Building the Kantorovich potential of four electrons on 8 sites of a honeycomb lattice

A finite lattice model has four electrons, at most one per site. Along two unit vectors at 60°, the sites are A (4,0), B (2,1), C (4,1), D (2,2), E (3,2), F (0,3), G (1,3), H (3,3):

       A
    B   C
     D E
  F G   H

The softened Coulomb pair energy 300/√(r² + 4) is rounded to w = 134, 113, 106, 90, 83, 75, 73 at squared distances r² = 1, 3, 4, 7, 9, 12, 13. The mean occupations are ρ = A 0.3, B 0.8, C 0.3, D 0.5, E 0.2, F 0.7, G 0.6, H 0.6. A plan is a mixture of configurations (lists of occupied sites) with these means, and V is the least mean repulsion of any plan. No quantum state with these occupations has less.

The pair energies are
    B   C   D   E   F   G   H
A 113 134 106 113  73  83  90
B     106 134 113 106 113  90
C         113 134  75  90 113
D             134 113 134 113
E                  90 113 134
F                     134  83
G                         106

Given any potential u on the sites, call a configuration's repulsion minus its sum of u its net energy. If c is the lowest of the 70 net energies, averaging gives V ≥ c + Σ u_i ρ_i. Start from the Fermi–Amaldi potential, 3/4 of Σ_{j≠i} w_ij ρ_j, rounded: u = A 271, B 263, C 287, D 320, E 332, F 250, G 292, H 253. The lowest is ADEF, with c = 629 − 271 − 320 − 332 − 250 = −544, so V ≥ −544 + 1106.2 = 562.2.

If every lowest configuration has at most k electrons in a set S, but ρ(S) > k, raising u on S by δ gains δ(ρ(S) − k), until a fuller configuration ties. Each step scans many sets for an S with a large gain. It lists the configurations that are lowest, then one that ties with them soonest and its present net energy. A site written twice counts double, and is raised by 2δ.
1. S = BDFGH has ρ = 3.2 but gets 2 from ADEF. ADFH has 3 there, at 578 − 271 − 320 − 250 − 253 = −516, so δ = 28. Now u = (271, 291, 287, 348, 332, 278, 320, 281), c = −600, V ≥ 595.8.
2. S = B has ρ = 0.8 but gets none from ADEF, ADFH. ABGH has 1 there, at 595 − 271 − 291 − 320 − 281 = −568, so δ = 32. Now u = (271, 323, 287, 348, 332, 278, 320, 281), c = −600, V ≥ 621.4.
3. S = BDFG has ρ = 2.6 but gets 2 from ABGH, ADEF, ADFH. BDEF has 3 there, at 690 − 323 − 348 − 332 − 278 = −591, so δ = 9. Now u = (271, 332, 287, 357, 332, 287, 329, 281), c = −618, V ≥ 626.8.
4. S = FG has ρ = 1.3 but gets 1 from ABGH, ADEF, ADFH, BDEF, BDFH. AEFG has 2 there, at 606 − 271 − 332 − 287 − 329 = −613, so δ = 5. Now u = (271, 332, 287, 357, 332, 292, 334, 281), c = −623, V ≥ 628.3.
5. S = C has ρ = 0.3 but gets none from ABGH, ADEF, ADFH, AEFG, BDEF, BDFH. BCDF has 1 there, at 647 − 332 − 287 − 357 − 292 = −621, so δ = 2. Now u = (271, 332, 289, 357, 332, 292, 334, 281), c = −623, V ≥ 628.9.
6. S = CEH has ρ = 1.1 but gets 1 from ABGH, ADEF, ADFH, AEFG, BCDF, BCFG, BDEF, BDFH. BCEF has 2 there, at 624 − 332 − 289 − 332 − 292 = −621, so δ = 2. Now u = (271, 332, 291, 357, 334, 292, 334, 283), c = −625, V ≥ 629.1.
7. S = CDEGH has ρ = 2.2 but gets 2 from ABGH, ADEF, ADFH, AEFG, BCDF, BCEF, BCFG, BCFH, BDEF, BDFH, BEFH. BCDG has 3 there, at 690 − 332 − 291 − 357 − 334 = −624, so δ = 1. Now u = (271, 332, 292, 358, 335, 292, 335, 284), c = −627, V ≥ 629.3.
8. S = CDEFGGHH has ρ = 4.1 but gets at most 4 from ABGH, ADEF, ADFH, AEFG, BCDF, BCDG, BCEF, BCFG, BCFH, BDEF, BDFH, BEFH. BCGH has 5 there, at 618 − 332 − 292 − 335 − 284 = −625, so δ = 2. Now u = (271, 332, 294, 360, 337, 294, 339, 288), c = −635, V ≥ 629.5.

The lowest configurations can now be mixed into ρ, and such a plan attains the bound:
probability | configuration | repulsion | sum of u
0.4 | BDFH | 134 + 106 + 90 + 113 + 113 + 83 = 639 | 1274
0.2 | AEFG | 113 + 73 + 83 + 90 + 113 + 134 = 606 | 1241
0.1 | ABGH | 113 + 83 + 90 + 113 + 90 + 106 = 595 | 1230
0.1 | BCDG | 106 + 134 + 113 + 113 + 90 + 134 = 690 | 1325
0.1 | BCFG | 106 + 106 + 113 + 75 + 90 + 134 = 624 | 1259
0.1 | BCGH | 106 + 113 + 90 + 90 + 113 + 106 = 618 | 1253
Hence V = 0.4·639 + 0.2·606 + 0.1·595 + 0.1·690 + 0.1·624 + 0.1·618 = 629.5, which is 108.62 below the mean field, Σ_{i<j} w_ij ρ_i ρ_j = 738.12. Relative to that 108.62, the gap was 62% initially, 7.5% after step 2, 1.1% after step 4, 0.37% after step 6 and 0.18% after step 7.

Since c doesn't depend on ρ, the same u is a tangent bound for every other density:
charge moved | tangent bound | exact | an optimal plan
0.1 from A to E | 629.5 + 0.1·66 = 636.1 | 636.3 | 0.4 BDFH + 0.2 AEFG + 0.2 BCGH + 0.1 BCDG + 0.1 BEFG
0.2 from C to G | 629.5 + 0.2·45 = 638.5 | 642.7 | 0.2 BDFH + 0.2 BDGH + 0.2 BEFG + 0.1 ABGH + 0.1 ADFG + 0.1 AFGH + 0.1 BCFG
0.2 from H to F | 629.5 + 0.2·6 = 630.7 | 632.3 | 0.4 BDFH + 0.3 BCFG + 0.2 AEFG + 0.1 ABDG
0.3 from C to F | 629.5 + 0.3·0 = 629.5 | 636 | 0.4 BDFH + 0.2 BEFG + 0.1 ABFG + 0.1 ADFG + 0.1 AFGH + 0.1 BFGH